Anticommuting sets for nine Pauli strings on four qubits

Each site has a spin ½ with Pauli matrices X, Y, Z, and a string is a product of these. Enclose the lowest eigenvalue E₀ of
  (a) H = −2X₂ + Z₂ − 4X₁Z₃ + 4X₁Z₄ + X₂Z₃ − 2Z₂X₄ − Y₃Z₄ + 2Y₁X₂X₃ − 2X₁Z₃Z₄
  (b) H = −2X₂ + Z₂ − 2X₁Z₃ − X₁Z₄ − 2X₂Z₃ − 2Z₂X₄ + Y₃Z₄ − Y₁X₂X₃ − 2X₁Z₃Z₄

Bounds are rounded outwards (lower ones down, upper ones up). Percentages come from the rounded numbers as printed.

(a) Giving each term its own lowest eigenvalue, E₀ ≥ −19. These terms anticommute:
  X₂ with Z₂, Z₂X₄
  Z₂ with X₂Z₃, Y₁X₂X₃
  X₁Z₃ with Y₃Z₄
  X₁Z₄ with Z₂X₄, Y₁X₂X₃
  X₂Z₃ with Z₂X₄, Y₃Z₄, Y₁X₂X₃
  Z₂X₄ with Y₃Z₄, Y₁X₂X₃, X₁Z₃Z₄
  Y₃Z₄ with Y₁X₂X₃, X₁Z₃Z₄
A sum Σ aP of mutually anticommuting strings squares to Σ a², so it is at least −√(Σ a²). Splitting the terms into such groups,
  −2X₂ + Z₂ ≥ −√(4 + 1) = −√5
  2Y₁X₂X₃ − 2Z₂X₄ + 4X₁Z₄ ≥ −√(4 + 4 + 16) = −2√6
  −4X₁Z₃ − Y₃Z₄ ≥ −√(16 + 1) = −√17
  X₂Z₃ − 2X₁Z₃Z₄ ≥ −3 (term by term)
and E₀ ≥ −3 − √5 − 2√6 − √17 ≥ −14.2582.

Putting a = ⟨P⟩ gives Σ⟨P⟩² ≤ 1 on any such set. These inequalities can be added with weights, even where the sets overlap. The weighted sets
  2 × {X₂, Z₂}
  1 × {Z₂, X₂Z₃, Y₁X₂X₃}
  4 × {X₁Z₄, Z₂X₄, Y₁X₂X₃}
  4 × {X₁Z₃, Y₃Z₄}
  2 × {Z₂X₄, Y₃Z₄, X₁Z₃Z₄}
add up to 2⟨X₂⟩² + 3⟨Z₂⟩² + 4⟨X₁Z₃⟩² + 4⟨X₁Z₄⟩² + ⟨X₂Z₃⟩² + 6⟨Z₂X₄⟩² + 6⟨Y₃Z₄⟩² + 5⟨Y₁X₂X₃⟩² + 2⟨X₁Z₃Z₄⟩² ≤ 13. By Cauchy–Schwarz, with each squared coupling divided by its coefficient in that sum,
  ⟨H⟩² ≤ 13·(4/2 + 1/3 + 16/4 + 16/4 + 1 + 4/6 + 1/6 + 4/5 + 4/2) = 5837/30,
so E₀ ≥ −13.9488.

For an upper bound, take these blocks side by side (unnormalized, with Z = 1 on ↑):
  −2i|↑↑⟩ + 7|↑↓⟩ − i|↓↑⟩ − 7|↓↓⟩ on sites 1 and 3, with ⟨X₁⟩ = −94/103, ⟨Y₃⟩ = 14/103, ⟨Z₃⟩ = −93/103, ⟨X₁Z₃⟩ = 102/103, ⟨Y₁X₃⟩ = −42/103
  5|↑↑⟩ + 7|↓↑⟩ − |↓↓⟩ on sites 2 and 4, with ⟨X₂⟩ = 14/15, ⟨Z₂⟩ = −1/3, ⟨Z₄⟩ = 73/75, ⟨Z₂X₄⟩ = 14/75
A term's mean is the product of its parts' means in the blocks. This gives ⟨H⟩ = −2·(14/15) − 1/3 − 4·(102/103) + 4·(−94/103)·(73/75) + (14/15)·(−93/103) − 2·(14/75) − (14/103)·(73/75) + 2·(−42/103)·(14/15) − 2·(102/103)·(73/75) ≤ −13.7515.

Hence −13.9488 ≤ E₀ ≤ −13.7515, a gap of 1.4% of the trial energy's depth below the spectrum's mean (at 0). Numerically (uncertified) E₀ ≈ −13.8177, so the lower bound has 66% of the slack. In the numerical ground state the sets have Σ⟨P⟩² ≈ 0.96, 0.95, 1.00, 1.00, 1.00. Equality in the bound would need, among other things, ⟨Z₂X₄⟩ ≈ 0.31, ⟨X₁Z₄⟩ ≈ −0.93 and ⟨X₂Z₃⟩ ≈ −0.93, where that state has 0.21, −0.91 and −0.86.

(b) Term by term, E₀ ≥ −14. Grouping the terms,
  −2X₂ + Z₂ ≥ −√(4 + 1) = −√5
  −Y₁X₂X₃ − 2X₂Z₃ − 2Z₂X₄ + Y₃Z₄ ≥ −√(1 + 4 + 4 + 1) = −√10
  −2X₁Z₃ − X₁Z₄ − 2X₁Z₃Z₄ ≥ −5 (term by term)
and E₀ ≥ −5 − √5 − √10 ≥ −10.3984.

The weighted sets
  2 × {X₂, Z₂}
  1 × {X₁Z₄, Z₂X₄, Y₁X₂X₃}
  2 × {X₁Z₃, Y₃Z₄}
  2 × {X₂Z₃, Z₂X₄, Y₃Z₄, Y₁X₂X₃}
  2 × {Z₂X₄, Y₃Z₄, X₁Z₃Z₄}
add up to 2⟨X₂⟩² + 2⟨Z₂⟩² + 2⟨X₁Z₃⟩² + ⟨X₁Z₄⟩² + 2⟨X₂Z₃⟩² + 5⟨Z₂X₄⟩² + 6⟨Y₃Z₄⟩² + 3⟨Y₁X₂X₃⟩² + 2⟨X₁Z₃Z₄⟩² ≤ 9. By Cauchy–Schwarz,
  ⟨H⟩² ≤ 9·(4/2 + 1/2 + 4/2 + 1 + 4/2 + 4/5 + 1/6 + 1/3 + 4/2) = 486/5,
so E₀ ≥ −9√30/5 ≥ −9.8591.

For an upper bound, take these blocks side by side:
  4|↑↑⟩ − i|↑↓⟩ + 4|↓↑⟩ on sites 1 and 3, with ⟨X₁⟩ = ⟨X₁Z₃⟩ = 32/33, ⟨Y₃⟩ = −8/33, ⟨Z₃⟩ = 31/33, ⟨Y₁X₃⟩ = 8/33
  3|↑↑⟩ + 4|↓↑⟩ − |↓↓⟩ on sites 2 and 4, with ⟨X₂⟩ = ⟨Z₄⟩ = 12/13, ⟨Z₂⟩ = −4/13, ⟨Z₂X₄⟩ = 4/13
This gives ⟨H⟩ = −2·(12/13) − 4/13 − 2·(32/33) − (32/33)·(12/13) − 2·(12/13)·(31/33) − 2·(4/13) + (−8/33)·(12/13) − (8/33)·(12/13) − 2·(32/33)·(12/13) = −316/33 ≤ −9.5757.

Hence −9.8591 ≤ E₀ ≤ −9.5757, a gap of 3.0% of the trial energy's depth below the spectrum's mean (at 0). Numerically E₀ ≈ −9.6488, so the lower bound has 74% of the slack. In the ground state the sets have Σ⟨P⟩² ≈ 0.94, 0.99, 1.00, 0.95, 0.99. Equality in the bound would need, among other things, ⟨Z₂⟩ ≈ −0.46, ⟨Z₂X₄⟩ ≈ 0.37 and ⟨X₂Z₃⟩ ≈ 0.91, where that state has −0.27, 0.28 and 0.87.